What an optimal P, Q and G certificate looks like

Example 1: dinitrogen tetroxide with its O1–N2–N4–O5 dihedral at 90°, in STO-3G

Dinitrogen tetroxide (N₂O₄, SMILES O=[N+]([O-])[N+](=O)[O-], with its heavy atoms numbered from the left), turned about its N2–N4 bond so that the dihedral O1–N2–N4–O5 is 90° (from 180°). Its nuclei are fixed at these points, in Å:
O1 0.773 0.773 1.289
N2 0 0 0.854
O3 −0.773 −0.773 1.289
N4 0 0 −0.854
O5 0.773 −0.773 −1.289
O6 −0.773 0.773 −1.289
We keep 34 electrons in 24 localized RHF/STO-3G orbitals, and freeze 12 core electrons. Filled in Hartree–Fock: 1 = s(O1), 2 = p(O1), 3 = σ(O1–N2), 4 = π(O1–N2), 5 = σ(N2–O3), 6 = π(N2–O3), 7 = σ(N2–N4), 8 = s(O3), 9 = p(O3), 10 = σ(N4–O5), 11 = π(N4–O5), 12 = σ(N4–O6), 13 = π(N4–O6), 14 = s(O5), 15 = p(O5), 16 = s(O6), 17 = p(O6). Empty: 18 = σ*(O1–N2), 19 = π*(O1–N2–O3), 20 = σ*(N2–O3), 21 = σ*(N2–N4), 22 = σ*(N4–O5), 23 = π*(O5–N4–O6), 24 = σ*(N4–O6).

H is the Hamiltonian in these orbitals, defined by its integrals rounded to doubles, and E₀ is its lowest singlet energy, in this finite basis and not the continuum. Energies are in millihartree, measured from the Hartree–Fock energy, rounded to −402.46494 hartree. Hartree–Fock means the solution that our iterations reach, which need not be the lowest. Bounds are proved, rounding errors included, and other numbers are only computed. The bounds are rounded outwards, and the windows between them come from the printed numbers. A solve can stop short of its optimum, usually by under 0.1 millihartree, so two solves of the same program can differ slightly.

A lower bound L comes from a semidefinite program that writes H − L as a sum of squares, plus terms that vanish at this electron number and spin. The P, Q and G conditions supply the squares O†O in which O is a sum of terms a_p a_q (P), of terms a†_p a†_q (Q), or of terms a†_p a_q and a constant (G).

An upper bound comes from a trial state, for which we try two or more choices of orbitals and starting point, suggested by a rough solve of a larger program that also has squares of cubic operators, and keep the most promising. Apart from the bound, we compute the state's second-order perturbation correction, from a random sample of its terms if there are too many to sum.

A selected-CI trial state of about 500,000 determinants in localized orbitals gives E₀ ≤ −446.0, and second-order perturbation theory would lower its energy by 6.5. P, Q and G give E₀ ≥ −552.1, so the window between the bounds is 106.1 wide.

Each condition splits into blocks by the spin of O. Singlet P has the terms b(p,q) = (a_p↑ a_q↓ + a_q↑ a_p↓)/√2 and b(p,p) = a_p↑ a_p↓, and singlet Q has their adjoints. Singlet G has e(p,q) = (a†_p↑ a_q↑ + a†_p↓ a_q↓)/√2. For a triplet block we show one spin component, which carries the weight of all three. Every term of G has its Hartree–Fock mean subtracted. A block's weight is the sum of its squared coefficients, its rank counts its orthogonal squares that weigh over 1 millihartree, and its slack is the mean of its squares in the trial state. The slacks add up to the window, apart from rounding. A spin multiplet of squares counts once in the rank, and in full in the weight.
block | rank | weight | slack
singlet P | 21 | 830 | 4.38
triplet P | 3 | 65 | 0.03
singlet Q | 145 | 17000 | 16.02
triplet Q | 106 | 17000 | 10.57
singlet G | 115 | 23000 | 56.33
triplet G | 82 | 11000 | 18.63

Let Z be a block's Gram matrix, so that its squares sum to Σ Z_AB A†B over its terms A and B. A term's weight is Z_AA. Completing the square on A splits off Z_AA O†O, with O = Σ_B (Z_AB/Z_AA) B. The bound is tight only if O nearly annihilates the ground state. If Hartree–Fock dominates that state, O is built mostly of terms that annihilate Hartree–Fock, and uses the other terms X to cancel what correlation leaves. If X is nearly orthogonal to the rest of those, its best coefficient is about −Σ_B c_B ⟨X†B⟩/⟨X†X⟩, where the c_B are the coefficients of the terms that annihilate Hartree–Fock. Below, means are in the trial state, in thousandths.

Singlet P. Here are some of its heaviest terms.
term | orbitals | weight
b(22,22) | σ*(N4–O5) | 110
b(21,21) | σ*(N2–N4) | 45
b(24,22) | σ*(N4–O6) and σ*(N4–O5) | 29
b(23,23) | π*(O5–N4–O6) | 28
b(21,18) | σ*(N2–N4) and σ*(O1–N2) | 17

Complete the square on b(22,22). The largest term of O that doesn't annihilate Hartree–Fock is X = b(10,10), for σ(N4–O5), with ⟨X†X⟩ = 983. The largest that do are these.
term B | orbitals | coefficient | ⟨B†B⟩ | ⟨X†B⟩
b(22,22) | σ*(N4–O5) | 1.00 | 4.7 | −48
b(23,23) | π*(O5–N4–O6) | 0.26 | 58.1 | −7
b(24,24) | σ*(N4–O6) | 0.23 | 4.7 | −6
b(21,21) | σ*(N2–N4) | 0.19 | 44.6 | −5
b(24,21) | σ*(N4–O6) and σ*(N2–N4) | 0.14 | 5.0 | −4
b(21,7) | σ*(N2–N4) and σ(N2–N4) | −0.12 | 55.9 | 0
These suggest −(−1.00·48 − 0.26·7 − 0.23·6 − 0.19·5 − 0.14·4)/983 = 0.054 for the coefficient of X, and the certificate has 0.077.
With only the terms that annihilate Hartree–Fock, ⟨O†O⟩ would be 15.2. With all its terms it is 6.5.

Complete the square on b(24,22). The largest term of O that doesn't annihilate Hartree–Fock is X = b(7,7), for σ(N2–N4), with ⟨X†X⟩ = 954. The largest that do are these.
term B | orbitals | coefficient | ⟨B†B⟩ | ⟨X†B⟩
b(24,22) | σ*(N4–O6) and σ*(N4–O5) | 1.00 | 1.3 | 1
b(22,21) | σ*(N4–O5) and σ*(N2–N4) | 0.33 | 5.0 | 17
b(24,21) | σ*(N4–O6) and σ*(N2–N4) | 0.33 | 5.0 | 17
b(22,22) | σ*(N4–O5) | −0.18 | 4.7 | −7
b(24,24) | σ*(N4–O6) | −0.18 | 4.7 | −7
b(21,21) | σ*(N2–N4) | −0.15 | 44.6 | −111
These suggest −(1.00·1 + 0.33·17 + 0.33·17 + 0.18·7 + 0.18·7 + 0.15·111)/954 = −0.033 for the coefficient of X, and the certificate has −0.056.
With only the terms that annihilate Hartree–Fock, ⟨O†O⟩ would be 8.2. With all its terms it is 6.5.

Triplet P. Here are some of its heaviest terms.
term | orbitals | weight
a22↑ a20↑ | σ*(N4–O5) and σ*(N2–O3) | 14

Complete the square on a22↑ a20↑. Its largest terms are these.
term B | orbitals | coefficient | ⟨B†B⟩
a22↑ a20↑ | σ*(N4–O5) and σ*(N2–O3) | 1.00 | 0.20
a22↑ a18↑ | σ*(N4–O5) and σ*(O1–N2) | −0.34 | 0.20
a24↑ a20↑ | σ*(N4–O6) and σ*(N2–O3) | 0.34 | 0.20
a24↑ a18↑ | σ*(N4–O6) and σ*(O1–N2) | 0.32 | 0.20
a21↑ a20↑ | σ*(N2–N4) and σ*(N2–O3) | 0.19 | 1.8
a22↑ a21↑ | σ*(N4–O5) and σ*(N2–N4) | −0.19 | 1.8
a18↑ a3↑ | σ*(O1–N2) and σ(O1–N2) | 0.10 | 7.8
With only the terms that annihilate Hartree–Fock, ⟨O†O⟩ would be 0.77. With all its terms it is 0.72.

Singlet Q. Here are some of its heaviest terms.
term | orbitals | weight
b(1,1)† | s(O1) | 600
b(2,1)† | p(O1) and s(O1) | 370
b(3,3)† | σ(O1–N2) | 320
b(18,1)† | σ*(O1–N2) and s(O1) | 310
b(4,1)† | π(O1–N2) and s(O1) | 280
b(17,17)† | p(O6) | 230
b(4,3)† | π(O1–N2) and σ(O1–N2) | 220
b(13,13)† | π(N4–O6) | 180

Complete the square on b(1,1)†. The largest term of O that doesn't annihilate Hartree–Fock is X = b(19,19)†, for π*(O1–N2–O3), with ⟨X†X⟩ = 894. The largest that do are these.
term B | orbitals | coefficient | ⟨B†B⟩ | ⟨X†B⟩
b(1,1)† | s(O1) | 1.00 | 1.0 | −16
b(2,2)† | p(O1) | 0.23 | 2.7 | −6
b(4,4)† | π(O1–N2) | 0.19 | 22.2 | −134
b(19,4)† | π*(O1–N2–O3) and π(O1–N2) | 0.16 | 21.8 | 38
b(18,3)† | σ*(O1–N2) and σ(O1–N2) | 0.11 | 12.0 | 0
b(3,3)† | σ(O1–N2) | 0.09 | 2.7 | −7
b(3,1)† | σ(O1–N2) and s(O1) | 0.09 | 0.44 | 6
b(21,2)† | σ*(N2–N4) and p(O1) | −0.09 | 15.8 | −1
These suggest −(−1.00·16 − 0.23·6 − 0.19·134 + 0.16·38 − 0.09·7 + 0.09·6 + 0.09·1)/894 = 0.041 for the coefficient of X, and the certificate has 0.069.
With only the terms that annihilate Hartree–Fock, ⟨O†O⟩ would be 4.1. With all its terms it is 1.2.

Triplet Q. Here are some of its heaviest terms.
term | orbitals | weight
a†24↑ a†12↑ | σ*(N4–O6) and σ(N4–O6) | 830
a†21↑ a†7↑ | σ*(N2–N4) and σ(N2–N4) | 330
a†2↑ a†1↑ | p(O1) and s(O1) | 310
a†19↑ a†3↑ | π*(O1–N2–O3) and σ(O1–N2) | 290
a†23↑ a†11↑ | π*(O5–N4–O6) and π(N4–O5) | 260
a†4↑ a†1↑ | π(O1–N2) and s(O1) | 240
a†15↑ a†11↑ | p(O5) and π(N4–O5) | 220
a†24↑ a†16↑ | σ*(N4–O6) and s(O6) | 200

Complete the square on a†24↑ a†12↑. Its largest terms are these.
term B | orbitals | coefficient | ⟨B†B⟩
a†24↑ a†12↑ | σ*(N4–O6) and σ(N4–O6) | 1.00 | 1.6
a†24↑ a†16↑ | σ*(N4–O6) and s(O6) | 0.38 | 1.0
a†23↑ a†13↑ | π*(O5–N4–O6) and π(N4–O6) | −0.27 | 1.0
a†22↑ a†10↑ | σ*(N4–O5) and σ(N4–O5) | 0.15 | 1.6
a†21↑ a†17↑ | σ*(N2–N4) and p(O6) | −0.15 | 3.2
a†23↑ a†11↑ | π*(O5–N4–O6) and π(N4–O5) | −0.14 | 1.0
a†16↑ a†12↑ | s(O6) and σ(N4–O6) | −0.13 | 0.024
With only the terms that annihilate Hartree–Fock, ⟨O†O⟩ would be 0.66. With all its terms it is 0.64.

Singlet G. Here are some of its heaviest terms.
term | orbitals | weight
e(12,24) | σ*(N4–O6) → σ(N4–O6) | 840
e(18,18) | σ*(O1–N2) | 460
e(24,24) | σ*(N4–O6) | 460
e(7,21) | σ*(N2–N4) → σ(N2–N4) | 400
e(13,23) | π*(O5–N4–O6) → π(N4–O6) | 340
e(3,3) | σ(O1–N2) | 310
e(12,12) | σ(N4–O6) | 310
e(9,9) | p(O3) | 300

Complete the square on e(12,24). The largest term of O that doesn't annihilate Hartree–Fock is X = e(23,13), for π(N4–O6) → π*(O5–N4–O6), with ⟨X†X⟩ = 928. The largest that do are these.
term B | orbitals | coefficient | ⟨B†B⟩ | ⟨X†B⟩
e(12,24) | σ*(N4–O6) → σ(N4–O6) | 1.00 | 13.7 | 77
e(13,23) | π*(O5–N4–O6) → π(N4–O6) | −0.35 | 49.9 | −134
e(16,16) | s(O6) | −0.31 | 4.0 | 0
e(17,17) | p(O6) | −0.30 | 18.4 | −7
e(17,21) | σ*(N2–N4) → p(O6) | −0.22 | 18.7 | −74
e(16,12) | σ(N4–O6) → s(O6) | 0.20 | 3.2 | 1
e(24,24) | σ*(N4–O6) | −0.20 | 21.0 | 0
These suggest −(1.00·77 + 0.35·134 + 0.30·7 + 0.22·74 + 0.20·1)/928 = −0.154 for the coefficient of X, and the certificate has −0.184.
With only the terms that annihilate Hartree–Fock, ⟨O†O⟩ would be 48.3. With all its terms it is 3.4.

Complete the square on e(12,12). The largest term of O that doesn't annihilate Hartree–Fock is X = e(23,11), for π(N4–O5) → π*(O5–N4–O6), with ⟨X†X⟩ = 928. The largest that do are these.
term B | orbitals | coefficient | ⟨B†B⟩ | ⟨X†B⟩
e(24,24) | σ*(N4–O6) | 1.17 | 21.0 | 0
e(12,12) | σ(N4–O6) | 1.00 | 12.8 | 1
e(16,16) | s(O6) | 0.71 | 4.0 | 0
e(17,17) | p(O6) | 0.68 | 18.4 | 2
e(13,13) | π(N4–O6) | 0.63 | 62.7 | 4
e(20,20) | σ*(N2–O3) | −0.61 | 21.0 | −1
e(18,18) | σ*(O1–N2) | −0.61 | 21.0 | −1
e(7,21) | σ*(N2–N4) → σ(N2–N4) | −0.60 | 27.6 | −19
These suggest −(1.00·1 + 0.68·2 + 0.63·4 + 0.61·1 + 0.61·1 + 0.60·19)/928 = −0.019 for the coefficient of X, and the certificate has −0.190.
With only the terms that annihilate Hartree–Fock, ⟨O†O⟩ would be 80.5. With all its terms it is 15.4.

Triplet G. Here are some of its heaviest terms.
term | orbitals | weight
a†14↓ a22↑ | σ*(N4–O5) → s(O5) | 510
a†12↓ a24↑ | σ*(N4–O6) → σ(N4–O6) | 480
a†24↓ a24↑ | σ*(N4–O6) | 200
a†20↓ a20↑ | σ*(N2–O3) | 200
a†16↓ a16↑ | s(O6) | 170
a†12↓ a12↑ | σ(N4–O6) | 130
a†5↓ a5↑ | σ(N2–O3) | 130
a†10↓ a10↑ | σ(N4–O5) | 130

Complete the square on a†14↓ a22↑. The largest term of O that doesn't annihilate Hartree–Fock is X = a†22↓ a14↑, for s(O5) → σ*(N4–O5), with ⟨X†X⟩ = 982. The largest that do are these.
term B | orbitals | coefficient | ⟨B†B⟩ | ⟨X†B⟩
a†14↓ a22↑ | σ*(N4–O5) → s(O5) | 1.00 | 0.95 | 24
a†10↓ a22↑ | σ*(N4–O5) → σ(N4–O5) | 0.56 | 3.3 | −12
a†14↓ a14↑ | s(O5) | −0.26 | 2.0 | −5
a†14↓ a10↑ | σ(N4–O5) → s(O5) | 0.08 | 2.8 | 0
a†14↓ a24↑ | σ*(N4–O6) → s(O5) | −0.06 | 0.12 | 3
a†22↓ a22↑ | σ*(N4–O5) | 0.05 | 11.7 | 5
These suggest −(1.00·24 − 0.56·12 + 0.26·5 − 0.06·3 + 0.05·5)/982 = −0.019 for the coefficient of X, and the certificate has −0.028.
With only the terms that annihilate Hartree–Fock, ⟨O†O⟩ would be 0.96. With all its terms it is 0.41.

Complete the square on a†24↓ a24↑. The largest term of O that doesn't annihilate Hartree–Fock is X = a†24↓ a12↑, for σ(N4–O6) → σ*(N4–O6), with ⟨X†X⟩ = 977. The largest that do are these.
term B | orbitals | coefficient | ⟨B†B⟩ | ⟨X†B⟩
a†24↓ a24↑ | σ*(N4–O6) | 1.00 | 11.7 | −19
a†12↓ a12↑ | σ(N4–O6) | 0.54 | 7.4 | 19
a†16↓ a16↑ | s(O6) | 0.34 | 2.0 | 0
a†16↓ a12↑ | σ(N4–O6) → s(O6) | −0.30 | 2.8 | −6
a†18↓ a18↑ | σ*(O1–N2) | −0.29 | 11.7 | 0
These suggest −(−1.00·19 + 0.54·19 + 0.30·6)/977 = 0.007 for the coefficient of X, and the certificate has 0.037.
With only the terms that annihilate Hartree–Fock, ⟨O†O⟩ would be 9.2. With all its terms it is 7.0.

Example 2: nitric acid with its H–O1–N–O3 dihedral at 180°, in cc-pVDZ

The definitions and methods carry over from above, with every symbol now referring to this example.

Nitric acid (HNO₃, SMILES O[N+](=O)[O-], with its heavy atoms numbered from the left), turned about its O1–N bond so that the dihedral H–O1–N–O3 is 180° (from 0°). Its nuclei are fixed at these points, in Å:
O1 0.067 0.394 −1.171
N 0.022 −0.057 0.145
O3 1.045 −0.478 0.571
O4 −1.031 0.043 0.655
H −0.801 0.724 −1.456
We keep 24 electrons in 57 localized RHF/cc-pVDZ orbitals, and freeze 8 core electrons. Filled in Hartree–Fock: 1 = sp(O1), 2 = p(O1), 3 = σ(O1–N), 4 = σ(O1–H), 5 = σ(N–O3), 6 = π(N–O3), 7 = σ(N–O4), 8 = π(N–O4), 9 = s(O3), 10 = p(O3), 11 = sp(O4), 12 = p(O4). Empty: 13 = σ*(O1–N), 14 = σ*(O1–H), 15 = σ*(N–O3), 16 = π*(O3–N–O4), 17 = σ*(N–O4). Outer (empty, and beyond the valence shells): 18–26 = s, px, py, pz, dxy, dyz, dz², dxz, dx²−y² on O1; 27–35 = s, px, py, pz, dxy, dyz, dz², dxz, dx²−y² on N; 36–44 = s, px, py, pz, dxy, dyz, dz², dxz, dx²−y² on O3; 45–53 = s, px, py, pz, dxy, dyz, dz², dxz, dx²−y² on O4; 54–57 = s, px, py, pz on H.

Energies are in millihartree, measured from the Hartree–Fock energy, rounded to −279.47010 hartree.

A selected-CI trial state of about 1 million determinants in localized orbitals gives E₀ ≤ −697.7, and second-order perturbation theory would lower its energy by 61.0. P, Q and G give E₀ ≥ −1012.3, so the window between the bounds is 314.6 wide.

block | rank | weight | slack
singlet P | 994 | 79000 | 44.10
triplet P | 793 | 180000 | 32.15
singlet Q | 42 | 3900 | 15.40
triplet Q | 7 | 550 | 2.39
singlet G | 531 | 130000 | 172.83
triplet G | 316 | 65000 | 47.62

Singlet P. Here are some of its heaviest terms.
term | orbitals | weight
b(55,55) | outer px(H) | 500
b(52,52) | outer dxz(O4) | 480
b(43,43) | outer dxz(O3) | 480
b(25,25) | outer dxz(O1) | 470
b(22,22) | outer dxy(O1) | 460
b(49,49) | outer dxy(O4) | 460
b(44,44) | outer dx²−y²(O3) | 460
b(40,40) | outer dxy(O3) | 460

Complete the square on b(55,55). The largest term of O that doesn't annihilate Hartree–Fock is X = b(4,4), for σ(O1–H), with ⟨X†X⟩ = 982. The largest that do are these.
term B | orbitals | coefficient | ⟨B†B⟩ | ⟨X†B⟩
b(55,55) | outer px(H) | 1.00 | 0.096 | −9
b(14,14) | σ*(O1–H) | 0.24 | 5.5 | −65
b(54,14) | outer s(H) and σ*(O1–H) | 0.23 | 0.40 | −17
b(55,14) | outer px(H) and σ*(O1–H) | 0.21 | 0.060 | 4
b(54,54) | outer s(H) | 0.15 | 0.15 | −10
These suggest −(−1.00·9 − 0.24·65 − 0.23·17 + 0.21·4 − 0.15·10)/982 = 0.030 for the coefficient of X, and the certificate has 0.050.
With only the terms that annihilate Hartree–Fock, ⟨O†O⟩ would be 1.5. With all its terms it is 0.35.

Complete the square on b(25,25). The largest term of O that doesn't annihilate Hartree–Fock is X = b(1,1), for sp(O1), with ⟨X†X⟩ = 984. The largest that do are these.
term B | orbitals | coefficient | ⟨B†B⟩ | ⟨X†B⟩
b(25,25) | outer dxz(O1) | 1.00 | 0.36 | −13
b(24,24) | outer dz²(O1) | 0.72 | 0.30 | −9
b(26,24) | outer dx²−y²(O1) and outer dz²(O1) | −0.47 | 0.16 | 3
b(26,26) | outer dx²−y²(O1) | 0.37 | 0.46 | −11
b(22,22) | outer dxy(O1) | 0.36 | 0.47 | −11
b(23,23) | outer dyz(O1) | 0.34 | 0.41 | −8
b(24,14) | outer dz²(O1) and σ*(O1–H) | 0.10 | 0.16 | −8
b(55,14) | outer px(H) and σ*(O1–H) | −0.09 | 0.060 | 0
These suggest −(−1.00·13 − 0.72·9 − 0.47·3 − 0.37·11 − 0.36·11 − 0.34·8 − 0.10·8)/984 = 0.033 for the coefficient of X, and the certificate has 0.082.
With only the terms that annihilate Hartree–Fock, ⟨O†O⟩ would be 4.6. With all its terms it is 4.2.

Triplet P. Here are some of its heaviest terms.
term | orbitals | weight
a55↑ a4↑ | outer px(H) and σ(O1–H) | 2000
a42↑ a10↑ | outer dz²(O3) and p(O3) | 1600
a51↑ a12↑ | outer dz²(O4) and p(O4) | 1600
a23↑ a2↑ | outer dyz(O1) and p(O1) | 1500
a22↑ a2↑ | outer dxy(O1) and p(O1) | 1500
a26↑ a2↑ | outer dx²−y²(O1) and p(O1) | 1500
a41↑ a10↑ | outer dyz(O3) and p(O3) | 1500
a43↑ a10↑ | outer dxz(O3) and p(O3) | 1500

Complete the square on a55↑ a4↑. Its largest terms are these.
term B | orbitals | coefficient | ⟨B†B⟩
a55↑ a4↑ | outer px(H) and σ(O1–H) | 1.00 | 0.11
a55↑ a3↑ | outer px(H) and σ(O1–N) | −0.24 | 0.32
a54↑ a4↑ | outer s(H) and σ(O1–H) | −0.17 | 0.29
a55↑ a1↑ | outer px(H) and sp(O1) | −0.15 | 0.27
a22↑ a4↑ | outer dxy(O1) and σ(O1–H) | 0.14 | 1.1
a56↑ a4↑ | outer py(H) and σ(O1–H) | −0.14 | 0.34
a57↑ a4↑ | outer pz(H) and σ(O1–H) | 0.12 | 0.22
a26↑ a4↑ | outer dx²−y²(O1) and σ(O1–H) | −0.12 | 1.1
With only the terms that annihilate Hartree–Fock, ⟨O†O⟩ would be 0.03. With all its terms it is 0.04.

Complete the square on a51↑ a12↑. Its largest terms are these.
term B | orbitals | coefficient | ⟨B†B⟩
a51↑ a12↑ | outer dz²(O4) and p(O4) | 1.00 | 0.58
a50↑ a8↑ | outer dyz(O4) and π(N–O4) | −0.43 | 0.89
a52↑ a11↑ | outer dxz(O4) and sp(O4) | 0.25 | 1.0
a52↑ a7↑ | outer dxz(O4) and σ(N–O4) | −0.20 | 1.1
a49↑ a8↑ | outer dxy(O4) and π(N–O4) | −0.12 | 0.79
a53↑ a8↑ | outer dx²−y²(O4) and π(N–O4) | −0.11 | 0.77
a45↑ a11↑ | outer s(O4) and sp(O4) | −0.11 | 0.50
a48↑ a11↑ | outer pz(O4) and sp(O4) | −0.10 | 3.8
With only the terms that annihilate Hartree–Fock, ⟨O†O⟩ would be 0.31. With all its terms it is 0.31.

Singlet Q. Here are some of its heaviest terms.
term | orbitals | weight
b(7,7)† | σ(N–O4) | 290
b(5,5)† | σ(N–O3) | 280
b(4,4)† | σ(O1–H) | 250
b(1,1)† | sp(O1) | 230
b(9,9)† | s(O3) | 200
b(11,11)† | sp(O4) | 200
b(3,3)† | σ(O1–N) | 200
b(2,2)† | p(O1) | 130

Complete the square on b(7,7)†. The largest term of O that doesn't annihilate Hartree–Fock is X = b(17,17)†, for σ*(N–O4), with ⟨X†X⟩ = 977. The largest that do are these.
term B | orbitals | coefficient | ⟨B†B⟩ | ⟨X†B⟩
b(7,7)† | σ(N–O4) | 1.00 | 4.1 | −51
b(8,8)† | π(N–O4) | 0.16 | 13.4 | −15
b(12,12)† | p(O4) | 0.15 | 4.1 | −16
b(11,11)† | sp(O4) | 0.09 | 3.4 | −17
b(8,6)† | π(N–O4) and π(N–O3) | 0.05 | 3.6 | −2
These suggest −(−1.00·51 − 0.16·15 − 0.15·16 − 0.09·17 − 0.05·2)/977 = 0.059 for the coefficient of X, and the certificate has 0.082.
With only the terms that annihilate Hartree–Fock, ⟨O†O⟩ would be 6.7. With all its terms it is 4.1.

Triplet Q. Here are some of its heaviest terms.
term | orbitals | weight
a†13↑ a†3↑ | σ*(O1–N) and σ(O1–N) | 130
a†15↑ a†5↑ | σ*(N–O3) and σ(N–O3) | 57
a†17↑ a†7↑ | σ*(N–O4) and σ(N–O4) | 51
a†16↑ a†8↑ | π*(O3–N–O4) and π(N–O4) | 44
a†16↑ a†6↑ | π*(O3–N–O4) and π(N–O3) | 42
a†10↑ a†6↑ | p(O3) and π(N–O3) | 31
a†12↑ a†8↑ | p(O4) and π(N–O4) | 28
a†16↑ a†3↑ | π*(O3–N–O4) and σ(O1–N) | 15

Complete the square on a†13↑ a†3↑. The largest term of O that doesn't annihilate Hartree–Fock is X = a†33↑ a†13↑, for outer dz²(N) and σ*(O1–N), with ⟨X†X⟩ = 976. The largest that do are these.
term B | orbitals | coefficient | ⟨B†B⟩ | ⟨X†B⟩
a†13↑ a†3↑ | σ*(O1–N) and σ(O1–N) | 1.00 | 6.2 | −3
a†14↑ a†4↑ | σ*(O1–H) and σ(O1–H) | 0.25 | 4.6 | 0
a†16↑ a†8↑ | π*(O3–N–O4) and π(N–O4) | 0.24 | 8.5 | 0
a†17↑ a†7↑ | σ*(N–O4) and σ(N–O4) | −0.23 | 4.5 | 0
a†16↑ a†6↑ | π*(O3–N–O4) and π(N–O3) | 0.23 | 8.5 | 0
These suggest −(−1.00·3)/976 = 0.003 for the coefficient of X, and the certificate has 0.008.
With only the terms that annihilate Hartree–Fock, ⟨O†O⟩ would be 6.7. With all its terms it is 6.8.

Singlet G. Here are some of its heaviest terms.
term | orbitals | weight
e(4,55) | outer px(H) → σ(O1–H) | 1200
e(10,42) | outer dz²(O3) → p(O3) | 930
e(12,51) | outer dz²(O4) → p(O4) | 910
e(9,36) | outer s(O3) → s(O3) | 880
e(11,45) | outer s(O4) → sp(O4) | 880
e(4,57) | outer pz(H) → σ(O1–H) | 870
e(2,23) | outer dyz(O1) → p(O1) | 870
e(2,22) | outer dxy(O1) → p(O1) | 870

Complete the square on e(4,55). The largest term of O that doesn't annihilate Hartree–Fock is X = e(14,4), for σ(O1–H) → σ*(O1–H), with ⟨X†X⟩ = 988. The largest that do are these.
term B | orbitals | coefficient | ⟨B†B⟩ | ⟨X†B⟩
e(4,55) | outer px(H) → σ(O1–H) | 1.00 | 0.32 | 3
e(4,54) | outer s(H) → σ(O1–H) | −0.22 | 0.55 | −12
e(3,55) | outer px(H) → σ(O1–N) | −0.19 | 0.042 | −1
e(4,14) | σ*(O1–H) → σ(O1–H) | −0.17 | 10.2 | −65
e(4,56) | outer py(H) → σ(O1–H) | −0.13 | 0.36 | −1
e(2,56) | outer py(H) → p(O1) | 0.11 | 0.63 | 15
e(4,57) | outer pz(H) → σ(O1–H) | 0.11 | 0.38 | 2
These suggest −(1.00·3 + 0.22·12 + 0.19·1 + 0.17·65 + 0.13·1 + 0.11·15 + 0.11·2)/988 = −0.019 for the coefficient of X, and the certificate has −0.033.
With only the terms that annihilate Hartree–Fock, ⟨O†O⟩ would be 2.8. With all its terms it is 0.54.

Complete the square on e(4,57). The largest term of O that doesn't annihilate Hartree–Fock is X = e(57,4), for σ(O1–H) → outer pz(H), with ⟨X†X⟩ = 987. The largest that do are these.
term B | orbitals | coefficient | ⟨B†B⟩ | ⟨X†B⟩
e(4,57) | outer pz(H) → σ(O1–H) | 1.00 | 0.38 | −12
e(1,57) | outer pz(H) → sp(O1) | −0.27 | 0.18 | 3
e(4,55) | outer px(H) → σ(O1–H) | 0.15 | 0.32 | 1
e(14,57) | outer pz(H) → σ*(O1–H) | −0.11 | 0.53 | 0
e(4,14) | σ*(O1–H) → σ(O1–H) | −0.11 | 10.2 | 2
e(3,18) | outer s(O1) → σ(O1–N) | 0.10 | 0.18 | −2
e(4,54) | outer s(H) → σ(O1–H) | −0.09 | 0.55 | 1
e(3,19) | outer px(O1) → σ(O1–N) | −0.09 | 0.19 | 1
These suggest −(−1.00·12 − 0.27·3 + 0.15·1 − 0.11·2 − 0.10·2 − 0.09·1 − 0.09·1)/987 = 0.013 for the coefficient of X, and the certificate has 0.025.
With only the terms that annihilate Hartree–Fock, ⟨O†O⟩ would be 1.5. With all its terms it is 0.69.

Triplet G. Here are some of its heaviest terms.
term | orbitals | weight
a†4↓ a55↑ | outer px(H) → σ(O1–H) | 1000
a†4↓ a57↑ | outer pz(H) → σ(O1–H) | 760
a†4↓ a56↑ | outer py(H) → σ(O1–H) | 740
a†10↓ a42↑ | outer dz²(O3) → p(O3) | 630
a†12↓ a51↑ | outer dz²(O4) → p(O4) | 610
a†2↓ a23↑ | outer dyz(O1) → p(O1) | 570
a†2↓ a22↑ | outer dxy(O1) → p(O1) | 560
a†2↓ a26↑ | outer dx²−y²(O1) → p(O1) | 560

Complete the square on a†4↓ a55↑. The largest term of O that doesn't annihilate Hartree–Fock is X = a†55↓ a4↑, for σ(O1–H) → outer px(H), with ⟨X†X⟩ = 987. The largest that do are these.
term B | orbitals | coefficient | ⟨B†B⟩ | ⟨X†B⟩
a†4↓ a55↑ | outer px(H) → σ(O1–H) | 1.00 | 0.18 | 9
a†3↓ a55↑ | outer px(H) → σ(O1–N) | −0.21 | 0.025 | −2
a†4↓ a57↑ | outer pz(H) → σ(O1–H) | 0.14 | 0.30 | −1
a†4↓ a56↑ | outer py(H) → σ(O1–H) | −0.14 | 0.32 | 1
a†1↓ a55↑ | outer px(H) → sp(O1) | −0.13 | 0.031 | −1
a†4↓ a54↑ | outer s(H) → σ(O1–H) | −0.12 | 0.37 | −5
a†1↓ a57↑ | outer pz(H) → sp(O1) | −0.10 | 0.047 | 0
a†2↓ a56↑ | outer py(H) → p(O1) | 0.10 | 0.10 | 1
These suggest −(1.00·9 + 0.21·2 − 0.14·1 − 0.14·1 + 0.13·1 + 0.12·5 + 0.10·1)/987 = −0.010 for the coefficient of X, and the certificate has −0.014.
With only the terms that annihilate Hartree–Fock, ⟨O†O⟩ would be 0.31. With all its terms it is 0.13.

Complete the square on a†2↓ a22↑. The largest term of O that doesn't annihilate Hartree–Fock is X = a†22↓ a2↑, for p(O1) → outer dxy(O1), with ⟨X†X⟩ = 986. The largest that do are these.
term B | orbitals | coefficient | ⟨B†B⟩ | ⟨X†B⟩
a†2↓ a22↑ | outer dxy(O1) → p(O1) | 1.00 | 0.43 | 14
a†1↓ a26↑ | outer dx²−y²(O1) → sp(O1) | 0.66 | 0.37 | −5
a†4↓ a26↑ | outer dx²−y²(O1) → σ(O1–H) | −0.64 | 0.24 | 5
a†3↓ a25↑ | outer dxz(O1) → σ(O1–N) | 0.53 | 0.18 | 1
a†2↓ a25↑ | outer dxz(O1) → p(O1) | 0.25 | 0.22 | 4
a†4↓ a24↑ | outer dz²(O1) → σ(O1–H) | 0.23 | 0.20 | 4
These suggest −(1.00·14 − 0.66·5 − 0.64·5 + 0.53·1 + 0.25·4 + 0.23·4)/986 = −0.010 for the coefficient of X, and the certificate has −0.022.
With only the terms that annihilate Hartree–Fock, ⟨O†O⟩ would be 1.5. With all its terms it is 1.2.